Local-energy lower bounds in the ³Pᵉ sector of (τ⁻, τ⁻, ⁴He)

Particles 1 and 2 are taus of mass 1, and 3 is a ⁴He nucleus of mass 2.098, idealized as nonrelativistic point charges in continuous space. With ħ, e and the tau's mass set to 1,
H = p₁²/2 + p₂²/2 + p₃²/4.196 − 2/r₁ − 2/r₂ + 1/r₁₂,
where r₁ and r₂ are measured from particle 3 and p₃ = −p₁ − p₂.
The ³Pᵉ sector has L = 1, even parity and antisymmetry in the positions of 1 and 2. It has no s orbitals, so its continuum starts at E∞ = −0.33860555…, the 2p energy of (τ⁻, ⁴He), whose reduced mass is about 0.6772. Bound the bottom E₁ of its spectrum from below without knowing any higher level, with gaps relative to the binding energy B = E∞ − E₁.

Bounds and the final range are rounded outwards (lower ends down, upper ends up). Gaps come from the printed numbers.

Barta's inequality. Every function of the sector with L_z = 1 is A times a function of r₁, r₂, r₁₂, with wⱼ = xⱼ + iyⱼ and A = w₁z₂ − z₁w₂. Take φ = N exp(−S) with N = A, which needn't be normalizable. Writing ψ = φf gives ⟨H⟩ = ∫ |φ|² Σᵢ|∇ᵢf|²/(2mᵢ) + ⟨Hφ/φ⟩, so E₁ is at least the infimum of the local energy Hφ/φ = V + Σᵢ(ΔᵢS − |∇ᵢS|² + 2∇ᵢS·∇ᵢN/N)/(2mᵢ), as the kinetic energy annihilates N. The poles of the potential V cancel if S's slope in each distance is exactly that pair's reduced mass times its attraction, divided by 1 plus the order of N's zero where that pair meets, here (1049/1549) × 2/2 and −0.5 × 1/2. That gives S₀ ≈ 0.677211r₁ + 0.677211r₂ − 0.25r₁₂ and, with θᵢ the angle at particle i,
Hφ/φ ≈ −0.7397 + 0.1693 cos θ₁ + 0.1693 cos θ₂ − 0.2186 cos θ₃.
This is least on a straight line, since a stationary triangle would need all three cosines' coefficients to share a strict sign. With particle 1, 2 or 3 in the middle it is −0.9583, −0.9583 or −0.1825, so E₁ ≥ −0.959. Dropping the repulsion and p₃² gives −1, which is worse. From above, 154 Hylleraas terms give E₁ ≤ −0.479857, which sets the scale B ≈ 0.1413.

Cubic corrections. Take S = S₀ + P/(ℓ² + r₁² + r₂²) with ℓ = 6, where the cubic P leaves those slopes unchanged wherever two particles meet. Hφ/φ is concave in P, so the best P solves a convex problem. Its terms were dropped one at a time, always the one least missed on a sample of triangles. The table admits them in the reverse order, and gives the best bound so far:
term added | E₁ ≥ | gap/B
r₁₂² | −0.959 | 3.4
(r₁ + r₂)(r₁r₂ − r₁₂²) | −0.799 | 2.3
(r₁³ + r₂³) | −0.666 | 1.3
r₁₂³ | −0.666 | 1.3
[r₁r₂(r₁ + r₂ − r₁₂) + r₁₂(r₁² + r₂²)/2] | −0.587 | 0.76
(r₁² + r₂²) | −0.563 | 0.59
With all the terms, ℓ = 1 gives −0.605, ℓ = 3 gives −0.5785 and ℓ = 20 gives −0.658.

Certificates. Clearing denominators turns Hφ/φ − E into a polynomial of degree 11, and its Bernstein coefficients are checked to be nonnegative on boxes of size and shape that cover all triangles, however large. With P's coefficients rounded, which can cost a little,
P = 1.65r₁₂² − 0.128(r₁ + r₂)(r₁r₂ − r₁₂²) proves E₁ ≥ −0.8;
P = 1.5r₁₂² − 0.18(r₁³ + r₂³) − 0.061(r₁ + r₂)(r₁r₂ − r₁₂²) proves E₁ ≥ −0.675;
P = 0.95(r₁² + r₂²) + 1.1r₁₂² − 0.372(r₁³ + r₂³) − 0.149r₁₂³ − 0.252(r₁ + r₂)(r₁r₂ − r₁₂²) + 0.281[r₁r₂(r₁ + r₂ − r₁₂) + r₁₂(r₁² + r₂²)/2] proves E₁ ≥ −0.5631. On a few triangles, the local energy of S₀ compares as follows with that for the last P, whose three parts use the unrounded slopes:
r₁, r₂, r₁₂ | Hφ/φ for S₀ | S's three slopes | V | terms linear in S | quadratic term | Hφ/φ
2, 4, 2 | −0.958 | 0.675, 0.532, −0.0853 | −1.000 | 1.212 | −0.736 | −0.524
2, 4, 4 | −0.604 | 0.678, 0.545, 0.00546 | −1.250 | 1.357 | −0.606 | −0.499
2, 4, 6 | −0.183 | 0.709, 0.577, 0.0324 | −1.3333 | 1.4339 | −0.4642 | −0.3636
4, 20, 20 | −0.579 | 0.721, 0.239, 0.0666 | −0.5500 | 0.5753 | −0.4588 | −0.4335
6, 8, 10 | −0.503 | 0.538, 0.377, 0.106 | −0.483 | 0.379 | −0.396 | −0.500
8, 10, 2 | −0.958 | 0.570, 0.429, −0.143 | 0.050 | 0.065 | −0.533 | −0.418

What holds the cubic bound down at ℓ = 6. The dual optimum (uncertified) is a distribution over the triangles where Hφ/φ is least, here with r₁ ≤ r₂. Each row merges nearby triangles and shows the heaviest:
weight | r₁, r₂, r₁₂
64% | 4.49, 4.49, 7.07
17% | 2.04, 2.04, ≈ 0 (flat)
11% | infinitely large, as ≈ 0 : 1.00 : 1.00 (flat)
4% | ≈ 0, 4.11, 4.11 (flat)
4% | infinitely large, as 1.00 : 1.00 : ≈ 0 (flat)
< 1% | all others

Higher degrees. Take S = S₀ + P/(ℓ² + r₁² + r₂²)ⁿ, with P of degree 2n + 1 and ℓ from a coarse scan:
n | coefficients | ℓ | E₁ ≥ | gap/B | seconds
1 | 6 | 6 | −0.563 | 0.59 | 0.8
2 | 23 | 4 | −0.4909 | 0.078 | 4
3 | 55 | 4 | −0.48144 | 0.011 | 20
4 | 106 | 4 | −0.480105 | 0.0018 | 100
So −0.480105 ≤ E₁ ≤ −0.479857. The binding energy lies between 0.141251 and 0.141500.